20 strictly correlated electrons in a harmonic dot

In the continuous plane, 20 electrons have the angle-averaged density ρ of oscillator orbitals of unit length. By radial nodes and angular momentum, the occupations are 2 in (0, 0), 4 in (0, 1), 4 in (0, 2), 2 in (1, 0), 4 in (0, 3) and 4 in (1, 1). Pairs at distance d repel with w = 1/d. V is the least mean repulsion of any plan, a joint distribution of the 20 positions with density ρ.

Bounds on V and on integrals are rounded outwards (lower ones down, upper ones up), and percentages come from the printed numbers unless stated otherwise. The tangent's constant term is rounded down.

For a closed-form bound, project each position stereographically to a unit vector X in three dimensions, with r = 1.4 on the equator. Then 1/d = cc′/|X − X′| for c² = 2.8/(1.96 + r²). By its tangent in |X − X′|² near 1.45², 1/|X − X′| is at least 0.7064 + 0.328 X·X′. The pair sums are squares of Σc and ΣcX less self-terms, and a mean square is at least the squared mean. With ∫ρc ≥ 16.17, ∫ρc² ≤ 13.72 and |∫ρcX| ≥ 0.84, this gives V ≥ ½[0.7064(16.17² − 13.72) + 0.328(0.84² − 13.72)] ≥ 85.

Upper bounds. The mean number N(r) within r is 1, 2, … at r = 0.482, 0.673, 0.825, 0.961, 1.09, 1.21, 1.32, 1.42, 1.52, 1.62, 1.71, 1.80, 1.89, 1.98, 2.08, 2.19, 2.31, 2.46, 2.68. Cut ρ into 2000 thin annuli of equal weight, deal them into 100 equally likely configurations, optimize each one's angles and rotate it at random. Placing electrons at N(r) = t, 1 + t, 2 + t, … for 0 < t < 1 gives V ≤ 102.006, the zigzag t, 2 − t, 2 + t, 4 − t, 4 + t, … gives 101.923, and annealing the deal gives 101.823 (12 s).

Lower bounds. Suppose w ≥ g = u(r) + u(r′) + Σ_{l≤L} K_l(r, r′) cos lθ at all radii and mutual angles θ, where each kernel K_l is positive semidefinite. Summed over all pairs and self-pairs, its term is a sum of squared multipole moments, which average at least those of ρ (zero for l > 0). So V ≥ 19∫ρu + ½∬ρρK₀ − ½Σ∫ρK_l(r, r). A semidefinite program finds g in 20 radial splines, and interval arithmetic checks it everywhere, lowering it slightly where needed. Gaps to the best plan are relative to its repulsion:
L | unknowns | V ≥ | gap | time | g at r = r′ = 1.6
0 | 210 | 66.219 | 35% | 5 s | 0.312
1 | 420 | 86.116 | 15% | 10 s | 0.441 + 0.193 cos θ
2 | 630 | 94.314 | 7.4% | 8 s | 0.518 + 0.311 cos θ + 0.106 cos 2θ
3 | 840 | 98.176 | 3.6% | 7 s | 0.571 + 0.393 cos θ + 0.172 cos 2θ + 0.064 cos 3θ
4 | 1050 | 100.074 | 1.7% | 10 s | 0.610 + 0.453 cos θ + 0.224 cos 2θ + 0.106 cos 3θ + 0.038 cos 4θ
6 | 1470 | 101.473 | 0.34% | 18 s | 0.657 + 0.532 cos θ + 0.288 cos 2θ + 0.159 cos 3θ + 0.084 cos 4θ + 0.039 cos 5θ + 0.014 cos 6θ
8 | 1890 | 101.728 | 0.093% | 23 s | 0.678 + 0.567 cos θ + 0.319 cos 2θ + 0.186 cos 3θ + 0.105 cos 4θ + 0.057 cos 5θ + 0.028 cos 6θ + 0.011 cos 7θ + 0.003 cos 8θ
12 | 2730 | 101.741 | 0.081% | 42 s | 0.681 + 0.572 cos θ + 0.324 cos 2θ + 0.190 cos 3θ + 0.110 cos 4θ + 0.060 cos 5θ + 0.030 cos 6θ + 0.013 cos 7θ + 0.005 cos 8θ + 0.001 cos 9θ
Terms of g under 0.0005 in size are left out.

So 101.741 ≤ V ≤ 101.823. What follows is uncertified. In the best plan, multipole fluctuations account for 2% of the unrounded gap (l = 0), 3% (l = 1), 4% (l = 2), 4% (l = 3), 4% (l = 4), 3% (l = 5) and 2% (l = 7). The rest is any other l, w − g on the plan's pairs, and discretization.

The bound's derivative approximates the Kantorovich potential v = δV/δρ; a trap −v would balance the repulsion. The last three columns are averages over the best plan, for an electron at r and for the count within r:
r | N(r) | ρ | v − v(3.1) | r² × outward force | distance to nearest neighbour | count's variance
0.22 | 0.20 | 1.3 | 7.82 | 0.03 | 0.84 | 0.2
0.38 | 0.61 | 1.4 | 7.70 | 0.14 | 0.86 | 0.2
0.78 | 2.69 | 1.4 | 7.11 | 1.21 | 0.88 | 0.5
1.1 | 5.11 | 1.2 | 6.36 | 3.21 | 0.90 | 0.7
1.3 | 6.84 | 1.1 | 5.79 | 5.17 | 0.89 | 0.3
1.5 | 8.76 | 1.1 | 5.15 | 7.64 | 0.94 | 0.7
1.7 | 10.88 | 1.0 | 4.43 | 10.73 | 0.96 | 0.7
1.9 | 13.09 | 0.91 | 3.68 | 13.79 | 1.0 | 0.7
2.1 | 15.17 | 0.74 | 2.92 | 16.26 | 1.0 | 0.3
2.4 | 17.62 | 0.43 | 1.88 | 18.80 | 1.1 | 0.4
2.8 | 19.34 | 0.14 | 0.706 | 20.24 | 1.3 | 0.3
3.1 | 19.80 | 0.044 | 0 | 20.53 | 1.6 | 0.2

How closely the rounded series for g follow w at r = r′ = 1.6 (rounded and not yet lowered, they can slightly exceed it):
θ | w | L = 1 | L = 2 | L = 4 | L = 12
15° | 2.394 | 0.627 | 0.910 | 1.336 | 1.712
30° | 1.207 | 0.608 | 0.840 | 1.095 | 1.188
45° | 0.817 | 0.577 | 0.738 | 0.817 | 0.814
60° | 0.625 | 0.538 | 0.621 | 0.600 | 0.623
75° | 0.513 | 0.491 | 0.507 | 0.477 | 0.513
90° | 0.442 | 0.441 | 0.412 | 0.424 | 0.442
105° | 0.394 | 0.391 | 0.346 | 0.393 | 0.393
120° | 0.361 | 0.345 | 0.310 | 0.359 | 0.360
150° | 0.324 | 0.274 | 0.302 | 0.311 | 0.323
180° | 0.312 | 0.248 | 0.313 | 0.313 | 0.314

Each program's dual is a relaxed pair distribution. In any plan 20 + 2⟨Σ_{i<j} cos lθ⟩ is a mean square, but these distributions need to keep it nonnegative only for l ≤ L:
l | L = 1 | L = 2 | L = 4 | L = 12 | plan
1 | 0.05 | 0.2 | 0.1 | 0.1 | 0.05
2 | −351 | 0.3 | 1.0 | 0.3 | 0.4
3 | 76 | −338 | 0.9 | 4 | 4
4 | 375 | 91 | 4 | 2.5 | 1.7
5 | −70 | 52 | −288 | 0.7 | 0.8
6 | −307 | 337 | 108 | 18 | 24